Proving Temple's hypothesis for ¹Σ⁺, ³Σ⁺, ³Π and ¹Π in LiHe³⁺ at R = 2.5 bohr

Two electrons move in the continuum around fixed nuclei: Li and He are a distance R apart, where R = 2.5. In atomic units Ĥ = h₁ + h₂ + 1/r₁₂, with h = −∇²/2 − 3/r_Li − 2/r_He. Energies omit the nuclear repulsion, 6/2.5 = 2.4. The point group is C∞v, of whose rotations about the z axis only multiples of 45° are used to sort the states. In each of the sectors ¹Σ⁺ (totally symmetric), ³Σ⁺, ³Π (transforming like x) and ¹Π, the levels are E₀ ≤ E₁ ≤ …, with each multiplet counted once. How much repulsion must a bound on E₁ keep for Temple's inequality to bound E₀?

Bounds are rounded outwards (lower ones and ρ down, upper ones up). Gaps and widths come from the printed numbers, and the gaps are rounded up.

For a normalized ψ of K symmetrized correlated Gaussians, λ = ⟨Ĥ⟩ is an upper bound and r = (Ĥ − λ)ψ is the residual. If λ < ρ ≤ E₁, then (Ĥ − E₀)(Ĥ − ρ) ≥ 0, which gives Temple's E₀ ≥ λ − ‖r‖²/(ρ − λ). Even with half its kinetic energy, h is certified to stay above −10.9. So with T the electrons' kinetic energy and any s > 0, Ĥ + c ≥ (T + s)/2 for c = 21.8 + s/2. Dividing the product by Ĥ + c discounts the residual's short wavelengths, and gives the weighted bound E₀ ≥ λ − μ(ρ + c)/(ρ − λ) for a certified μ ≥ 2⟨r|(T + s)⁻¹|r⟩. Both norms are rounded up far enough to cover the rounding of λ.

The states of h below −0.64 are counted by the eigenvalues above 1 of its Birman–Schwinger kernel. Expanding that in 1300 Sturmians, with a bound on the rest, shows that eigenvalue number 28 is at most 0.969, so there are only 27: 9×σ + 5×π + 3×δ + φ. Gaussian orbitals |i⟩ approximate those, and 4×π + 7×σ + δ more, marked °, allow for correlation. Bounds on their residuals prove h ≥ Σ eᵢ|i⟩⟨i| − 0.64(1 − P), where P projects on all 44. These are the main ones used below, with their radius about the centre of charge, their mean inverse distance from each kind of centre (which shows where they sit) and their e:

orbital | √⟨r²⟩ | ⟨1/r_Li⟩ | ⟨1/r_He⟩ | e
1σ | 1.14 | 3.00 | 0.40 | −5.305
2σ | 1.62 | 0.44 | 1.95 | −3.231
3σ | 1.55 | 0.81 | 0.76 | −1.969
1π | 1.83 | 0.74 | 0.44 | −1.905
4σ | 2.5 | 0.79 | 0.30 | −1.701
2π | 2.4 | 0.47 | 0.57 | −1.387
5σ | 3.1 | 0.33 | 0.57 | −1.293
3π | 3.8 | 0.38 | 0.28 | −0.988
6σ | 3.7 | 0.37 | 0.40 | −0.966
7σ | 3.0 | 0.43 | 0.46 | −0.922
4π | 3.5 | 0.35 | 0.36 | −0.845
5π | 4.7 | 0.28 | 0.30 | −0.767
10σ° | 3.5 | 0.49 | 0.48 | −0.523
7π° | 2.6 | 0.86 | 0.40 | −0.269
9π° | 1.5 | 1.87 | 0.43 | 1.514

Without repulsion a configuration has its bare energy, the sum of its e. A state with an electron outside P is only known to lie above −5.305 − 0.64 = −5.945, a ceiling on every bound from these orbitals. Bazley's projection restores part of the repulsion: by Cauchy–Schwarz, 1/r₁₂ is at least the operator that is (Q r₁₂ Q)⁻¹ on a set Q of configurations and 0 elsewhere, so that replacement lowers every level. A bound is set either by an eigenvalue of the matrix inside Q or by something left outside. Q starts from the lowest two configurations. Each later step adds the lowest one outside if that holds the bound down, and otherwise the one that gains most at that step. The first few give a certificate: with their bare energies D on a diagonal and a rounded matrix M ≥ Q r₁₂ Q, completing squares in D + M⁻¹ − x leaves as many negative ones as there are eigenvalues below x. That is done with the exact M⁻¹ and shown rounded, without terms under 0.0005, and rounding M and x can leave it a little below the table's row for the same configurations. The conclusions use each table's last row, and not these short certificates. Each table also shows how far below λ the two bounds on E₀ fall with that ρ, rounded up.

¹Σ⁺ has 16·17/2 (σ⊗σ) + 9·10/2 (π⊗π) + 4·5/2 (δ⊗δ) + 1·2/2 (φ⊗φ) = 192 configurations. With K = 128 (14 s), λ = −8.8950933, ‖r‖² = 0.411, s = 5, c = 24.3 and μ = 2.76×10⁻⁶.

added to Q | its bare energy | ρ set by | ρ | ρ − λ | Temple gap | weighted gap
nothing |  | 1σ 2σ | −8.536 | 0.3590933 | 1.15 | 0.0001212
(1σ)² | −5.305 − 5.305 = −10.610 | 1σ 2σ | −8.536 | 0.3590933 | 1.15 | 0.0001212
1σ 2σ | −5.305 − 3.231 = −8.536 | Q's matrix | −8.131 | 0.7640933 | 0.538 | 0.0000585
1σ 3σ | −5.305 − 1.969 = −7.274 | Q's matrix | −8.121 | 0.7740933 | 0.531 | 0.0000577
1σ 5σ | −5.305 − 1.293 = −6.598 | Q's matrix | −8.118 | 0.7770933 | 0.529 | 0.0000575
2σ 3σ | −3.231 − 1.969 = −5.200 | Q's matrix | −8.117 | 0.7780933 | 0.529 | 0.0000575
2σ 4σ | −3.231 − 1.701 = −4.932 | Q's matrix | −8.116 | 0.7790933 | 0.528 | 0.0000574
all 192 |  | Q's matrix | −8.103 | 0.7920933 | 0.519 | 0.0000565

Dropping the repulsion already gives ρ > λ. For the first three, with x = −8.122:

rows of M | rows of M⁻¹, to four decimals | diagonal of D + M⁻¹ − x
0.732  −0.076  −0.137 | 1.3951  0.0607  0.1210 | −1.0929
−0.076  2.482  −0.370 | 0.0607  0.4185  0.0924 | 0.0045
−0.137  −0.370  1.766 | 0.1210  0.0924  0.5950 | 1.4430

The quadratic form is about 1.443(v₃ + 0.084v₁ + 0.064v₂)² − 1.103(v₁ − 0.048v₂)² + 0.0012v₂². Outside Q nothing is below 1σ 4σ at −7.006, so E₁ ≥ −8.122, against the table's −8.121.

³Σ⁺ has 16·15/2 (σ⊗σ) + 9·8/2 (π⊗π) + 4·3/2 (δ⊗δ) = 162 configurations. With K = 256 (42 s), λ = −8.11040636, ‖r‖² = 0.259, s = 5, c = 24.3 and μ = 8.14×10⁻⁷.

added to Q | its bare energy | ρ set by | ρ | ρ − λ | Temple gap | weighted gap
nothing |  | 1σ 3σ | −7.274 | 0.83640636 | 0.310 | 0.00001657
1σ 2σ | −5.305 − 3.231 = −8.536 | 1σ 3σ | −7.274 | 0.83640636 | 0.310 | 0.00001657
1σ 3σ | −5.305 − 1.969 = −7.274 | 1σ 4σ | −7.006 | 1.10440636 | 0.235 | 0.00001275
1σ 4σ | −5.305 − 1.701 = −7.006 | Q's matrix | −6.718 | 1.39240636 | 0.187 | 0.00001028
1σ 6σ | −5.305 − 0.966 = −6.271 | Q's matrix | −6.711 | 1.39940636 | 0.186 | 0.00001024
1σ 10σ° | −5.305 − 0.523 = −5.828 | Q's matrix | −6.701 | 1.40940636 | 0.184 | 0.00001017
1σ 7σ | −5.305 − 0.922 = −6.227 | Q's matrix | −6.693 | 1.41740636 | 0.183 | 0.00001012
all 162 |  | Q's matrix | −6.663 | 1.44740636 | 0.179 | 0.00000992

Dropping the repulsion already gives ρ > λ. For the first three, with x = −6.719:

rows of M | rows of M⁻¹, to four decimals | diagonal of D + M⁻¹ − x
2.494  −0.341  −0.055 | 0.4119  0.0771  0.0169 | −1.4051
−0.341  1.848  −0.120 | 0.0771  0.5578  0.0378 | 0.0028
−0.055  −0.120  1.885 | 0.0169  0.0378  0.5334 | 0.2464

The quadratic form is about −1.405(v₁ − 0.055v₂ − 0.012v₃)² + 0.247(v₃ + 0.157v₂)² + 0.0010v₂². Outside Q nothing is below 1σ 5σ at −6.598, so E₁ ≥ −6.719, against the table's −6.718.

³Π has 16·9 (σ⊗π) + 9·4 (π⊗δ) + 4·1 (δ⊗φ) = 184 configurations. With K = 256 (54 s), λ = −6.613036, ‖r‖² = 0.381, s = 5, c = 24.3 and μ = 9.10×10⁻⁶. This ψ also reaches ³Φ, which Bazley's bound puts above −5.945.

added to Q | its bare energy | ρ set by | ρ | ρ − λ | Temple gap | weighted gap
nothing |  | 1σ 2π | −6.692 | −0.078964 | no bound | no bound
1σ 1π | −5.305 − 1.905 = −7.210 | Q's matrix | −6.654 | −0.040964 | no bound | no bound
1σ 2π | −5.305 − 1.387 = −6.692 | 1σ 3π | −6.293 | 0.320036 | 1.20 | 0.000513
1σ 3π | −5.305 − 0.988 = −6.293 | Q's matrix | −6.288 | 0.325036 | 1.18 | 0.000505
1σ 5π | −5.305 − 0.767 = −6.072 | Q's matrix | −6.281 | 0.332036 | 1.15 | 0.000494
1σ 7π° | −5.305 − 0.269 = −5.574 | Q's matrix | −6.274 | 0.339036 | 1.13 | 0.000484
1σ 4π | −5.305 − 0.845 = −6.150 | Q's matrix | −6.270 | 0.343036 | 1.12 | 0.000479
all 184 |  | Q's matrix | −6.254 | 0.359036 | 1.07 | 0.000458

In this order it takes two configurations to lift ρ above λ. For the first three, with x = −6.288:

rows of M | rows of M⁻¹, to four decimals | diagonal of D + M⁻¹ − x
1.798  −0.419  −0.421 | 0.5921  0.0868  0.0671 | −0.3299
−0.419  2.716  0.185 | 0.0868  0.3822  −0.0098 | −0.0218
−0.421  0.185  3.474 | 0.0671  −0.0098  0.2965 | 0.2915

The quadratic form is about −0.330(v₁ − 0.263v₂ − 0.204v₃)² + 0.305(v₃ + 0.026v₂)² + 0.0009v₂². Outside Q nothing is below 1σ 4π at −6.150, so E₁ ≥ −6.288.

¹Π has 16·9 (σ⊗π) + 9·4 (π⊗δ) + 4·1 (δ⊗φ) = 184 configurations. With K = 256 (53 s), λ = −6.581098, ‖r‖² = 0.478, s = 5, c = 24.3 and μ = 9.98×10⁻⁶. This ψ also reaches ¹Φ, which Bazley's bound puts above −5.945.

added to Q | its bare energy | ρ set by | ρ | ρ − λ | Temple gap | weighted gap
nothing |  | 1σ 2π | −6.692 | −0.110902 | no bound | no bound
1σ 1π | −5.305 − 1.905 = −7.210 | Q's matrix | −6.626 | −0.044902 | no bound | no bound
1σ 2π | −5.305 − 1.387 = −6.692 | 1σ 3π | −6.293 | 0.288098 | 1.66 | 0.000624
1σ 3π | −5.305 − 0.988 = −6.293 | Q's matrix | −6.270 | 0.311098 | 1.54 | 0.000579
1σ 5π | −5.305 − 0.767 = −6.072 | Q's matrix | −6.262 | 0.319098 | 1.50 | 0.000565
1σ 7π° | −5.305 − 0.269 = −5.574 | Q's matrix | −6.253 | 0.328098 | 1.46 | 0.000549
1σ 9π° | −5.305 + 1.514 = −3.791 | Q's matrix | −6.246 | 0.335098 | 1.43 | 0.000538
all 184 |  | Q's matrix | −6.230 | 0.351098 | 1.37 | 0.000514

In this order it takes two configurations to lift ρ above λ. For the first three, with x = −6.27:

rows of M | rows of M⁻¹, to four decimals | diagonal of D + M⁻¹ − x
1.710  −0.461  −0.453 | 0.6333  0.1035  0.0778 | −0.3067
−0.461  2.694  0.169 | 0.1035  0.3892  −0.0055 | −0.0328
−0.453  0.169  3.462 | 0.0778  −0.0055  0.2993 | 0.2763

The quadratic form is about −0.307(v₁ − 0.337v₂ − 0.254v₃)² + 0.296(v₃ + 0.070v₂)² + 0.0007v₂². Outside Q nothing is below 1σ 4π at −6.150, so E₁ ≥ −6.27.

Below, E₀ is enclosed by λ and the smallest gap. Separate Ritz calculations bound E₁ from above. The width of E₀'s enclosure is given relative to the ionization energy (the ion's ground energy, from a separate trial function, less this level's upper bound: −5.303 + 8.895 = 3.592 for ¹Σ⁺, −5.303 + 8.110 = 2.807 for ³Σ⁺, −5.303 + 6.613 = 1.310 for ³Π, −5.303 + 6.581 = 1.278 for ¹Π).

sector | leading configurations of E₀ → E₁ (uncertified) | E₀ | width | E₁ | E₁ − E₀
¹Σ⁺ | (1σ)² (96%) → 1σ 2σ (98%) | [−8.8951498, −8.8950933] | 0.0016% | [−8.103, −8.096] | [0.792, 0.800]
³Σ⁺ | 1σ 2σ (over 99%) → 1σ 3σ (92%) | [−8.11041628, −8.11040636] | 0.00035% | [−6.663, −6.656] | [1.447, 1.455]
³Π | 1σ 1π (87%) → 1σ 2π (84%) | [−6.613494, −6.613036] | 0.035% | [−6.254, −6.243] | [0.359, 0.371]
¹Π | 1σ 1π (80%) → 1σ 2π (75%) | [−6.581612, −6.581098] | 0.040% | [−6.23, −6.214] | [0.351, 0.368]

The second Ritz value of ψ's Gaussians, −6.650 in ³Σ⁺, is above E₁ and would be a false ρ. The lowest triplet is ³Σ⁺, as the same methods give ³Π ≥ −6.613494, ³Δ ≥ −6.050 and at least −5.945 in every other sector.